Quantum free energy of a uniaxial quartic trap at T = 1

With ħ and Boltzmann's constant 1, H = (p_x² + p_y² + p_z²)/2 + V on the whole of space, and V = 2x² + 2y² − 2z² + (x² + y² + z²)². Bound F = −T ln Z, where Z = tr e^(−H/T).

Bounds are rounded outwards (lower ones down, upper ones up), and the gaps between them come from the printed numbers, unless stated otherwise.

Expanded, V = x⁴ + 2x²y² + 2x²z² + y⁴ + 2y²z² + z⁴ + 2x² + 2y² − 2z².

Take a Gaussian state centred at 0 with covariances [2/11, 0, 0; 0, 2/11, 0; 0, 0, 5/11] in position and [5/3, 0, 0; 0, 5/3, 0; 0, 0, 4/3] in momentum. By Wick, ⟨x⁴⟩ = 12/121, ⟨x²y²⟩ = 4/121, ⟨x²z²⟩ = 10/121, ⟨y⁴⟩ = 12/121, ⟨y²z²⟩ = 10/121, ⟨z⁴⟩ = 75/121, ⟨x²⟩ = 2/11, ⟨y²⟩ = 2/11 and ⟨z²⟩ = 5/11, so ⟨H⟩ = 7/3 + 12/121 + 8/121 + 20/121 + 12/121 + 20/121 + 75/121 + 4/11 + 4/11 − 10/11 = 1222/363. The covariances' product has eigenvalues (n + ½)² = 10/33, 10/33, 20/33, and those Bose occupations give the entropy S = Σ[(n + 1)ln(n + 1) − n ln n] ≈ 1.07509. Any state has ⟨H⟩ − TS ≥ F (Gibbs–Bogoliubov), so F ≤ 2.2914.

Oscillator states |n,m,l⟩ of frequencies 3, 3 and 3/2 have ⟨H⟩ = (1/6)n² + (2/9)nm + (4/9)nl + (1/6)m² + (4/9)ml + (2/3)l² + (8/3)n + (8/3)m + (19/36)l + 191/72, whose lowest values are 2.653, 3.847, 5.486, 5.486, 6.375, 7.125, 7.125. By Peierls's inequality their Boltzmann factors sum to at most Z, so all those with n, m, l ≤ 9 together give F ≤ 2.2619.

From below, V = (14/3)x² + (14/3)y² + (2/3)z² − 16/9 + P with P = (x² + y² + z² − 4/3)² ≥ 0. Dropping P lowers every level, and leaves a harmonic well with floor −16/9 and ω² = 4/3, 28/3, 28/3. The floor plus Σ T ln(2 sinh(ω/2T)), about −1.77778 + 0.19879 + 1.47926 + 1.47926, gives F ≥ 1.3795.

Another split, picked for its gap in a larger basis, is V = 8x² + 8y² + 4z² − 9 + P with P = (x² + y² + z² − 3)². Now keep P, and let Π project on the harmonic well's states of few quanta. The levels of ΠHΠ bound F from above. Replacing P by the smaller PΠ(ΠPΠ)⁻¹ΠP (Bazley–Fox) bounds it from below, and changes only finitely many harmonic levels, so the rest sum exactly. Gaps are relative to the estimated mean energy above V's minimum, Δ ≈ 4.28.
quanta | states | F ≥ | F ≤ | gap/Δ | time
1 | 4 | 0.780 | 2.824 | 48% | 0.01 s
2 | 10 | 1.877 | 2.366 | 11% | 0.02 s
3 | 20 | 2.109 | 2.203 | 2.2% | 0.03 s
4 | 35 | 2.139 | 2.153 | 0.33% | 0.04 s
6 | 84 | 2.1418 | 2.1453 | 0.082% | 0.09 s
8 | 165 | 2.14244 | 2.14268 | 0.0056% | 0.3 s
11 | 364 | 2.142475 | 2.142494 | 0.00044% | 1 s
14 | 680 | 2.1424778 | 2.1424791 | 3.0×10⁻⁵% | 4 s
With 20 states the first levels lie in [2.56, 2.61], [3.67, 3.71], [5.31, 5.45], [5.43, 5.45], [5.43, 6.36], [6.52, 7.44], [6.52, 7.44]. With the first split, 84 states would leave an unrounded gap of 0.91% of Δ. That split's harmonic bound beats the first row's lower bound.

These are the bounds on F over a range of temperatures, with each simple method's parameters chosen anew.
T | harmonic: F ≥ | 680 states | Gaussian: F ≤ | Peierls: F ≤
2 | −0.661 | [0.339, 0.340] | 0.583 | 0.504
1 | 1.379 | [2.142, 2.143] | 2.292 | 2.262
1/2 | 1.879 | [2.518, 2.519] | 2.611 | 2.606
1/4 | 1.987 | [2.571, 2.572] | 2.645 | 2.642